Three lower bounds compared for a quadratic-plus-quartic potential in two dimensions

(a) A particle in two dimensions has H = −∇² + V with V = 2r⁴ + 4r² (ħ²/2m = 1). E₀ is its lowest energy. Bound E₀ by a solvable potential, by a factorization and by Temple's inequality.
(b) E₀ is its lowest energy with angular momentum ℓ = 2. The rest is as in (a).

Bounds are rounded outwards (lower ones down, upper ones up), and energy variances are rounded up. Gaps, percentages and ratios of misses come from the rounded numbers as printed.

(a) The ground state has no node, so work among radial states. Here ∇²ψ = ψ″ + ψ′/r, with weight r.

The harmonic potential V₀ = 49r²/9 has levels eₙ = (7/3)(4n + 2). Since
  V − V₀ + 169/648 = 2r⁴ − 13r²/9 + 169/648 = 2(r² − 13/36)² ≥ 0
min–max gives E₀ ≥ 14/3 − 169/648 = 2855/648.

For real W(r), integrating ‖ψ′ + Wψ‖² by parts gives H = A†A + U, with A = d/dr + W and U = V + div W − W², where div W = W′ + W/r (it is enough to treat ψ that vanish near r = 0). As A†A ≥ 0, E₀ ≥ inf U, and a number lies under U if the difference can be written with no negative term. With W = kr² + br + a, U = (2 − k²)r⁴ − 2bkr³ + (−2ak − b² + 4)r² + (3k − 2ab)r + 2b − a² + a/r, and inf U is largest near a = 0.0526, b = 2.07 and k = 0.550. For W = 8r²/15 + 31r/15 + 17/300,
  div W = 8r/5 + 62/15 + 17/(300r) and W² = 64r⁴/225 + 496r³/225 + 4873r²/1125 + 527r/2250 + 289/90000
  U = 386r⁴/225 − 496r³/225 − 373r²/1125 + 3073r/2250 + 371711/90000 + 17/(300r)
  r(U − 116/25) = 386r⁵/225 − 496r⁴/225 − 373r³/1125 + 3073r²/2250 − 45889r/90000 + 17/300 = (r − 1/4)²[(r − 4/5)²(386r/225 + 1609/1152) + 73r²/48000 + 2219r/90000] + 4733r/720000 + 23/28800 ≥ 0
so E₀ ≥ 116/25 = 4.64.

Let E₁ be the next level in this sector. The harmonic potential V₀ = 9r² has levels eₙ = 3(4n + 2). Since
  V − V₀ + 25/8 = 2r⁴ − 5r² + 25/8 = 2(r² − 5/4)² ≥ 0
min–max gives E₁ ≥ 18 − 25/8 = 119/8. If E₁ ≥ ρ, then (H − E₀)(H − ρ) ≥ 0, so a state of mean energy η < ρ and variance σ² gives Temple's bounds η − σ²/(ρ − η) ≤ E₀ ≤ η.

For ψ = (1 + 7r²/12)φ with φ = e^(−7r²/4), (H − 5)ψ = (7r⁶/6 − 45r⁴/16 + 13r²/12 − 1/3)φ. Averaging over the normalized φ², ⟨rⁿ⁺²⟩/⟨rⁿ⟩ = (n + 2)/7, so ⟨r²⟩ = 2/7, ⟨r⁴⟩ = 8/49, ⟨r⁶⟩ = 48/343, ⟨r⁸⟩ = 384/2401, ⟨r¹⁰⟩ = 3840/16807 and ⟨r¹²⟩ = 46080/117649. Then
  ‖ψ‖² = ⟨49r⁴/144 + 7r²/6 + 1⟩ = 1/18 + 1/3 + 1 = 25/18
  (ψ, (H − 5)ψ) = ⟨49r⁸/72 − 91r⁶/192 − 157r⁴/72 + 8r²/9 − 1/3⟩ = 16/147 − 13/196 − 157/441 + 16/63 − 1/3 = −11/28
  ‖(H − 5)ψ‖² = ⟨49r¹²/36 − 105r¹⁰/16 + 24049r⁸/2304 − 1979r⁶/288 + 439r⁴/144 − 13r²/18 + 1/9⟩ = 1280/2401 − 3600/2401 + 24049/14406 − 1979/2058 + 439/882 − 13/63 + 1/9 = 127/882
so η = 5 + (−11/28)/(25/18) = 1651/350 and σ² = (127/882)/(25/18) − (99/350)² < 0.0237. Thus E₀ ≥ 1651/350 − 0.0237/(119/8 − 1651/350) > 4.71480.

So 4.71480 ≤ E₀ ≤ 4.71715, a gap of 0.050% of the zero-point energy. Numerically (uncertified) E₀ ≈ 4.716285. On the same scale the lower bounds 4.40586, 4.64000 and 4.71480 miss it by 6.6%, 1.6% and 0.031%, and the upper by 0.018%. Here Temple's inequality comes 0.076285/0.001485 ≈ 51 times closer than the factorization.

(b) Writing ψ = r²e^(2iθ)f(r) makes f a radial function in 6 dimensions, with ∇²f = f″ + 5f′/r and weight r⁵.

The harmonic potential V₀ = 121r²/16 has levels eₙ = (11/4)(4n + 6). Since
  V − V₀ + 13/8 = 2r⁴ − 57r²/16 + 13/8 = 2(r² − 57/64)² + 79/2048 ≥ 0
min–max gives E₀ ≥ 33/2 − 13/8 = 119/8.

For real W(r), integrating ‖f′ + Wf‖² by parts gives H = A†A + U, with A = d/dr + W and U = V + div W − W², where div W = W′ + 5W/r (it is enough to treat f that vanish near r = 0). With W = br² + ar, U = (2 − b²)r⁴ − 2abr³ + (4 − a²)r² + 7br + 6a, and inf U is largest near a = 2.56 and b = 0.368. For W = 7r²/20 + 51r/20,
  div W = 49r/20 + 153/10 and W² = 49r⁴/400 + 357r³/200 + 2601r²/400
  U = 751r⁴/400 − 357r³/200 − 1001r²/400 + 49r/20 + 153/10
  U − 153/10 = r(r − 1)²(751r/400 + 19/25) + (121/100)r(r − 13/11)² ≥ 0
so E₀ ≥ 153/10 = 15.3.

The harmonic potential V₀ = 9r² has levels eₙ = 3(4n + 6). Since
  V − V₀ + 25/8 = 2r⁴ − 5r² + 25/8 = 2(r² − 5/4)² ≥ 0
min–max gives E₁ ≥ 30 − 25/8 = 215/8.

For f = φ = e^(−3r²/2), (H − 18)f = (2r⁴ − 5r²)φ. Averaging over the normalized φ², ⟨rⁿ⁺²⟩/⟨rⁿ⟩ = (n + 6)/6, so ⟨r²⟩ = 1, ⟨r⁴⟩ = 4/3, ⟨r⁶⟩ = 20/9 and ⟨r⁸⟩ = 40/9. Then
  (f, (H − 18)f) = ⟨2r⁴ − 5r²⟩ = 8/3 − 5 = −7/3
  ‖(H − 18)f‖² = ⟨4r⁸ − 20r⁶ + 25r⁴⟩ = 160/9 − 400/9 + 100/3 = 20/3
so η = 18 − 7/3 = 47/3 and σ² = 20/3 − (7/3)² = 11/9. Thus E₀ ≥ 47/3 − (11/9)/(215/8 − 47/3) = 4185/269 > 15.557.

So 15.557 ≤ E₀ ≤ 15.667, a gap of 0.70% of the height above the bottom of the well. Numerically (uncertified) E₀ ≈ 15.6258. On the same scale the lower bounds 14.875, 15.300 and 15.557 miss it by 4.8%, 2.1% and 0.44%, and the upper by 0.26%. Here Temple's inequality comes 0.3258/0.0688 ≈ 4.7 times closer than the factorization.